Ising model on the sodalite net, with J₁, J₂, W and h

The infinite sodalite net has sites (2,1,0), (1,2,0), (2,0,1), (0,2,1), (1,0,2), (0,1,2), repeated with periods (2,2,2), (2,−2,2) and (−2,2,2), with metric R² = x² + y² + z². Each site has a spin σ = ±1, and H = Σ J σᵢσⱼ + Σ W σᵢσⱼσₖ − Σ h σᵢ, counting each pair once, with couplings labelled by symmetry class. W acts on every image of the right triangle (2,−1,0), (2,1,0), (2,0,1) (2 per site).

class | R² | example | pairs per site
1 | 2 | (2,1,0) to (1,2,0) | 2
2 | 4 | (2,−1,0) to (2,1,0) | 1

Bound the ground-state energy per site, E₀, for (J₁, J₂, W, h) = (3, 1, 1, 9) and (3, −2, −1, 2).

With spatial averages M = ⟨σ⟩, C = ⟨σᵢσⱼ⟩ and T = ⟨σᵢσⱼσₖ⟩, the energy per site is E = 2J₁C₁ + J₂C₂ + 2WT − hM. An inequality that holds in every state of a small cluster can be averaged over all the cluster's symmetry images. That makes it a linear constraint on these moments in any configuration, periodic or not. Below, a, b, c, … are the values on a cluster's sites, in order, and brackets give the classes of their pairs. Each step adds a constraint that the last optimum violates, and minimizes E again. The steps were picked from a wider search, with the final certificate known.

For (3, 1, 1, 9), E = −9M + 6C₁ + C₂ + 2T. Term by term, E ≥ −18 at the moments (M, C₁, C₂, T) = (1, −1, −1, −1).
On the pair a (2,1,0), b (1,2,0) [in class 1], L₁ = ⟨(1−a)(1−b)⟩ = 1 − 2M + C₁ ≥ 0. It was −2 at the last optimum; now linear programming gives E ≥ −9 at (0, −1, −1, −1).
On the right triangle a (2,−1,0), b (2,1,0), c (2,0,1) [ac, bc in class 1; ab in 2], ⟨(a+b+c)²⟩ = 3 + 4C₁ + 2C₂ ≥ 1, as the sum is odd, so L₂ = 1 + 2C₁ + C₂ ≥ 0. It was −2; now E ≥ −15/2 at (1/2, 0, −1, −1).
On (2,−1,0), (2,1,0) [in class 2], L₃ = ⟨(1−a)(1−b)⟩ = 1 − 2M + C₂ ≥ 0. It was −1; now E ≥ −22/3 at (1/3, −1/3, −1/3, −1).
On the square a (2,0,−1), b (2,−1,0), c (2,1,0), d (2,0,1) [ab, ac, bd, cd in 1; ad, bc in 2], ⟨(a+b+c+d−1)²⟩ = 5 − 8M + 8C₁ + 4C₂ ≥ 1, so L₄ = 1 − 2M + 2C₁ + C₂ ≥ 0. It was −2/3; now E ≥ −7 at (0, −1, 1, −1).
On (2,−1,0), (2,1,0), (2,0,1) [ab in class 2; abc in T], ⟨(1−a)(1+b)(1−c) + (1+a)(1−b)(1−c)⟩ = 2 − 2M − 2C₂ + 2T, so L₅ = 1 − M − C₂ + T ≥ 0. It was −1; now E ≥ −11/2 at (1/2, 0, 0, −1/2).
The certificate is E + 11/2 = (1/2)L₁ + (1/4)L₃ + (11/4)L₄ + 2L₅, in which no term is negative. From above, a search of periodic cells suggests σ = −1 only at (1,2,0), (2,0,1), (0,3,2), with periods (4,0,0), (0,4,0), (0,0,4) (12-site cell). Per cell 12 of 24 and 6 of 12 pairs are antiparallel, which matches the optimum, so E₀ = −11/2.
Relative to the ordering energy (a uniformly random configuration’s energy minus this one’s), 11/2, the gap went 227%, 64%, 36%, 33%, 27%, 0, and dropping one constraint reopens it to 9.1% (L₁), 9.1% (L₃), 33% (L₄) or 27% (L₅). The simpler choice of σ = +1 everywhere has moments (1, 1, 1, 1), so the certificate's nonzero term is L₄ = 2, and it lies (11/4)·2 = 11/2 above the lower bound.

For (3, −2, −1, 2), E = −2M + 6C₁ − 2C₂ − 2T. With L₁ to L₅, E ≥ −10 at (0, −1, 1, 1).
On the sites of L₅, ⟨(1−a)(1+b)(1+c) + (1+a)(1−b)(1+c)⟩ = 2 + 2M − 2C₂ − 2T, so L₆ = 1 + M − C₂ − T ≥ 0. It was −1; now E ≥ −8 at (0, −1, 1, 0).
The certificate is E + 8 = 2L₁ + 2L₆ + 4(1 + C₁). Take σ = −1 only at (1,2,0), (3,2,0), (2,0,1), (0,1,2), (0,3,2), (2,0,3), with periods (4,0,0), (0,4,0), (0,0,4) (12-site cell). Per cell 24 of 24 and 0 of 12 pairs are antiparallel, which matches the optimum, so E₀ = −8.
Relative to the ordering energy, 8, the gap went 25%, 0, and dropping one constraint reopens it to 25% (L₆). Dropping just L₁ costs nothing. For general couplings the multipliers are (h − 2W)/2 on L₁, −2W on L₆, (4J₁ + 2W − h)/2 on (1 + C₁) and 2W − J₂ on (1 − C₂). Varying h alone, the proof holds for −2 ≤ h ≤ 10. Above 10 the structure is beaten by σ = +1 everywhere, with moments (1, 1, 1, 1).

The searches whose results were kept took 0.6 s.